Band minimum with Raman-type spin–orbit coupling, in a square lattice with plane group p4

A spin-½ particle in the infinite plane has H = p² + 0.6 p₁σy + 0.05 σz + V, where p₁ and p₂ are the components of −i∇ along ∇x and across it (on the side of ∇y), and

V = 2 C₁ − 3 C₂
C₁ = cos(2x + y) + cos(x − 2y)
C₂ = cos 2x cos 2y

Lengths are in units of a/2π and energies of (2πħ/a)²/2m, for a square of side a. Reciprocal vectors G = (h, j) have integer entries, and |G|² = h² + j². Bound its least energy E₁ over all Bloch vectors. Γ is the point k = 0.

Bounds are rounded outwards (lower ones down, upper ones up), and squared distances are rounded up. Percentages come from the printed numbers.

Term by term, V ≥ v = −(2×2 + 3×1) = −7. First bound E₀, the least energy of p² + V, whose eigenfunction is positive and so fully symmetric.

function | t = p² | mean square
f₁ = 1 | 0 | 1
f₂ = cos x + cos y | 1 | 1
f₃ = cos(2x + y) + cos(x − 2y) | 5 | 1
f₄ = cos 2x cos 2y | 8 | 1/4
f₅ = cos 3x + cos 3y | 9 | 1
f₆ = cos(3x − y) + cos(x + 3y) | 10 | 1
f₇ = cos(4x − y) + cos(x + 4y) | 17 | 1
f₈ = cos(4x + 2y) + cos(2x − 4y) | 20 | 1
f₉ = cos(4x + 3y) + cos(3x − 4y) | 25 | 1

C₁f₁ = f₃
C₂f₁ = f₄
Vf₁ = 2 f₃ − 3 f₄
C₁f₃ = f₁ + f₆ + (1/2) f₈
C₂f₃ = (1/4) f₂ + (1/4) f₅ + (1/4) f₇ + (1/4) f₉
Vf₃ = 2 f₁ − 0.75 f₂ − 0.75 f₅ + 2 f₆ − 0.75 f₇ + f₈ − 0.75 f₉

Orthogonal to f₁ and f₃, p² + V ≥ t + v ≥ 1 − 7 = −6. So E = −6.058 is a lower bound if the Schur complement of p² + V − E on f₁ and f₃ is nonnegative. Each other function lowers that by at most the product of its couplings over t + v − E, which leaves [[a, b], [b, c]], with
a = 6.058 − 2.25/7.058 ≥ 5.7392
c = 11.058 − 0.5625/0.058 − 0.5625/8.058 − 4/9.058 − 0.5625/16.058 − 1/19.058 − 0.5625/24.058 ≥ 0.7374
b = 2
As a > 0 and ac ≥ b², E₀ ≥ −6.058. From above, f₁ + u f₃ has energy (4 u + 5 u²)/(1 + u²), and u = −0.35 gives E₀ ≤ −0.701. More functions give −1.4069 ≤ E₀ ≤ −1.4068.

Without V the least energy is min [p² − √(0.36 p² + 0.0025)] = −349/3600, so E₁ ≥ −7.097. Multiplying the minimizing spinor plane wave by that eigenfunction gives E₁ ≤ E₀ − 349/3600 ≤ −1.503. Completing squares, H = (p₁ + 0.3σy)² + p₂² − 0.09 + 0.05σz + V. A gauge field, even a matrix one, can't bring the kinetic energy below that of the spinor's modulus, so this diamagnetic inequality gives E₁ ≥ E₀ − 0.09 − 0.05 ≥ −1.5469. Or give a share s of p² to the spin terms and the rest to V, and add the two parts' least energies. These rows include the best of s = 0.1, 0.2, …, 0.9:

s | spin part ≥ | lattice part ≥ | E₁ ≥
0.2 | −0.452 | −1.852 | −2.304
0.4 | −0.228 | −2.427 | −2.655

V's symmetries that keep the two axes, with the spin turned to match, leave 1/2 of the zone, a quadrilateral with corners X = (0, 1/2), X′ = (0, −1/2), M = (1/2, 1/2) and M′ = (1/2, −1/2). Keep 354 spinor waves, and use H ≥ p² − 0.6 |p| − 7.05 on the rest, with |p| ≥ |G| − max |k|, in a Schur complement at energy 0.5, to get a lower matrix. Cut the domain into cells, and let μ be the lower matrix's least eigenvalue at k, which is at most the lowest band there. For any point c, μ − |k − c|² is concave in k, so its least value at the corners bounds the whole cell. With rounded entries, eight triangles give E₁ ≥ −1.613:

corners | μ there | c | squared distance to c | least difference
(0, 0), X′, (1/4, 0) | −1.537, −1.527, −1.538 | (0.13, −0.24) | 0.075, 0.085, 0.072 | −1.612
X, (0, 0), (1/4, 0) | −1.527, −1.537, −1.538 | (0.13, 0.24) | 0.085, 0.075, 0.072 | −1.612
X, M, (1/8, 1/4) | −1.527, −1.528, −1.532 | (0.25, 0.46) | 0.065, 0.065, 0.060 | −1.593
(1/8, −1/4), X′, M′ | −1.532, −1.527, −1.528 | (0.25, −0.46) | 0.060, 0.065, 0.065 | −1.593
(1/8, 1/4), M, (1/4, 0) | −1.532, −1.528, −1.538 | (0.37, 0.24) | 0.061, 0.085, 0.072 | −1.613
(1/4, 0), (1/8, −1/4), M′ | −1.538, −1.532, −1.528 | (0.37, −0.24) | 0.072, 0.061, 0.085 | −1.613
(1/4, 0), (1/2, 0), M′ | −1.538, −1.539, −1.528 | (0.38, −0.24) | 0.075, 0.072, 0.082 | −1.613
(1/4, 0), M, (1/2, 0) | −1.538, −1.528, −1.539 | (0.38, 0.24) | 0.075, 0.082, 0.072 | −1.613

Ritz's value at (1/2, 0) gives E₁ ≤ −1.538329. The slack is the distance to the best upper bound, as a share of E₀ − E₁ ≈ 0.132. Now bisect the worst cell repeatedly, each half keeping its parent's bound if that is better. Here the corner values and distances aren't rounded.

method | E₁ ≥ | slack | time
diamagnetic | −1.5469 | 6.5% | –
sharing, s = 0.2 | −2.304 | 580% | –
two triangles | −1.840 | 229% | 0.5 s
eight triangles | −1.611 | 55% | 2.1 s
30 triangles | −1.556 | 13% | 8.3 s
120 triangles | −1.5411 | 2.1% | 29 s
500 triangles | −1.538383 | 0.041% | 120 s

So −1.538383 ≤ E₁ ≤ −1.538329. At Γ the band is at least −1.5363, so the minimum isn't there. The spin terms gain between 1.35 and 1.36 times what they do without V. At other couplings:

spin–orbit terms times | E₀ − E₁ | without V | a near-best k
0.5 | [0.069, 0.070] | 0.050 | (0, 0)
1 | [0.131, 0.132] | 0.097 | (0.50, 0)
1.5 | [0.244, 0.245] | 0.206 | (0.50, 0)